Stretching zero-point energy of N-methylhydroxylamine

Consider the 7 bonds of N-methylhydroxylamine (SMILES CNO), with the dihedral C–N–O–H near 120°, leaving out all other motion: 1 is C–N (1.453 Å, a = 1.93 Å⁻¹); 2 is N–O (1.431 Å, a = 1.99 Å⁻¹); 3 is C–H (1.108 Å, a = 1.98 Å⁻¹); 4 is C–H (1.101 Å, a = 1.94 Å⁻¹); 5 is C–H (1.102 Å, a = 1.93 Å⁻¹); 6 is N–H (1.023 Å, a = 2.23 Å⁻¹); 7 is O–H (0.967 Å, a = 2.38 Å⁻¹). With Δrᵢ a bond's extension and aᵢ its Morse parameter, let xᵢ = aᵢΔrᵢ ∈ ℝ, pᵢ = −i∂/∂xᵢ and yᵢ = 1 − exp(−xᵢ). Wilson's kinetic matrix and B3LYP/def2-SVP force constants, rounded and without couplings under 0.4%, give symmetric matrices g and f. In cm⁻¹, H = p·gp + y·fy, with

p·gp = 9.72p₁² + 8.94p₂² + 71.1p₃² + 68.2p₄² + 67.5p₅² + 89.2p₆² + 101p₇² − 2.9p₁p₂ − 4.3p₁p₃ − 3.5(p₁p₄ + p₃p₅) − 3.3(p₁p₅ + p₁p₆ + p₄p₅) − 2.5p₂p₆ − 2.2p₂p₇ − 3.4p₃p₄,
y·fy = 35200y₁² + 32000y₂² + 32100y₃² + 35300y₄² + 35600y₅² + 33900y₆² + 36000y₇² + 3600y₁y₂ + 3000y₁y₃ + 2000y₁y₄ + 1300y₁y₅ + 360y₂y₃ + 290y₂y₄ + 1100y₂y₆ − 340y₂y₇ + 570y₃y₄ + 350y₃y₅.

Bound its lowest eigenvalue E. All claims are about this model, not about experiment.

Bounds, including any figure marked "at least", are rounded outwards (lower ones down, upper ones up); within lower bounds, ε and d·η/2 are rounded up, and the bonds' energies down. The percentages below come from the printed numbers.

Uncoupled, each bond would be a Morse oscillator with energy √(gᵢᵢfᵢᵢ) − gᵢᵢ/4, in all 582.501 + 532.629 + 1492.957 + 1534.549 + 1533.286 + 1716.631 + 1881.580 = 9274.133. Since |2gᵢⱼpᵢpⱼ| ≤ ε(gᵢᵢpᵢ² + gⱼⱼpⱼ²) for ε = |gᵢⱼ|/√(gᵢᵢgⱼⱼ), and likewise for f, paying for the cross terms leaves the shares (0.572, 0.762, 0.867, 0.882, 0.884, 0.898, 0.963) of the gᵢᵢ and (0.853, 0.912, 0.934, 0.957, 0.975, 0.983, 0.994) of the fᵢᵢ. So E ≥ 407.18 + 444.17 + 1344.06 + 1410.47 + 1424.23 + 1613.76 + 1841.28 = 8485.15, and with one quantum in bond 1 the next level is at least 9291.2.

Completing a square with any vector field F(x) gives p·gp ≥ div F − F·g⁻¹F. Take F = N(y − η) for a matrix N with diagonal d, so that div F = Σdᵢ(1 − yᵢ), and put η = f⁻¹d/2. What remains is a quadratic form, and

E ≥ tr N − d·η/2 whenever f − Nᵀg⁻¹N ⪰ 0.

For N = diag(460.5, 462.2, 1452.5, 1491, 1482.9, 1686.7, 1883.8) that matrix has the pivots 12400, 7080, 2100, 2110, 1260, 554, 2.95, and E ≥ 8919.6 − 94.90. The choice N = √(gf) makes the matrix vanish. Its trace is half the sum of the harmonic frequencies 1032.0, 1181.2, 2992.6, 3086.7, 3139.4, 3478.1, 3814.1, which before their rounding is at least 9362.028. It has d = (576.33, 530.83, 1509.38, 1550.71, 1549.44, 1738.56, 1906.78) and η = (0.00582, 0.00744, 0.0229, 0.0216, 0.0215, 0.0255, 0.0265), whose unrounded values give d·η/2 ≤ 101.819.

From above, take the product of exp(−bᵢ(1 − mᵢ)xᵢ + bᵢyᵢ), with b = (60.18, 59.83, 21.25, 22.75, 22.97, 19.49, 18.88) and means ⟨y⟩ = m = (0.00594, 0.0075, 0.0229, 0.0216, 0.0216, 0.0255, 0.0265). Its energy is 4587.08 (kinetic) + 4587.01 (variances) + 101.98 (m·fm). Ritz's method multiplies it by polynomials in y. Each distance below is to the best opposite bound, 9260.237 or 9260.274, relative to the anharmonic correction 101.819.

method | bound | distance | time
N diagonal | ≥ 8824.70 | 428% | 50 ms
N on bonds that meet (27 entries) | ≥ 9259.0 | 1.3% | 60 ms
N full (49 entries) | ≥ 9260.209 | 0.064% | 20 ms
degree 0 (1 function) | ≤ 9276.1 | 16% | 50 ms
degree 2 (36 functions) | ≤ 9260.62 | 0.38% | 60 ms
degree 4 (330 functions) | ≤ 9260.280 | 0.042% | 60 ms
degree 6 (1716 functions) | ≤ 9260.274 | 0.036% | 100 ms

Temple's inequality, with the variance 1.114 at degree 6 and the next level's bound 9291.2, gives E ≥ 9260.237. That beats the full N. So 9260.237 ≤ E ≤ 9260.274 for N-methylhydroxylamine, and the uncoupled value is too high by at least 13.

Forcing some entries of N to zero, and maximizing its trace again, shows what the 5 kinds of pair with the largest |NᵢⱼNⱼᵢ| are worth; the loss is the fall in the lower bound. Couplings are relative to the geometric mean of the diagonal, and the correlation of the y's is the Ritz state's.

pairs | bonds | in g | in f | correlation | loss
(1,2) | C–N, N–O | −0.156 | 0.054 | −0.105 | 57
(1,6) | C–N, N–H | −0.056 | 0 | −0.024 | 51
(4,5) | C–H, C–H | −0.024 | 0 | −0.012 | 38
(1,3) | C–N, C–H | −0.082 | 0.045 | −0.057 | 33
(2,7) | N–O, O–H | −0.037 | −0.005 | −0.013 | 37

For other masses, recalculate the full N, and the Ritz value at degree 6 with b and m adapted to the new g. A deuteron on bond 3 makes g₃₃ = 38.34 and 8865.068 ≤ E ≤ 8865.139. A deuteron on bond 4 makes g₄₄ = 36.75 and 8854.047 ≤ E ≤ 8854.116. A deuteron on bond 5 makes g₅₅ = 36.37 and 8854.512 ≤ E ≤ 8854.581. A deuteron on bond 6 makes g₆₆ = 47.64 and 8801.467 ≤ E ≤ 8801.535. A deuteron on bond 7 makes g₇₇ = 53.66 and 8754.922 ≤ E ≤ 8754.987. In this model deuterium therefore prefers bond 7 (O–H), by at least 46 cm⁻¹.

Gaps and ratios use the printed bounds unless stated. Intermediate decimals and uncertified values are each rounded from full precision. The final lower bound is from Temple's inequality.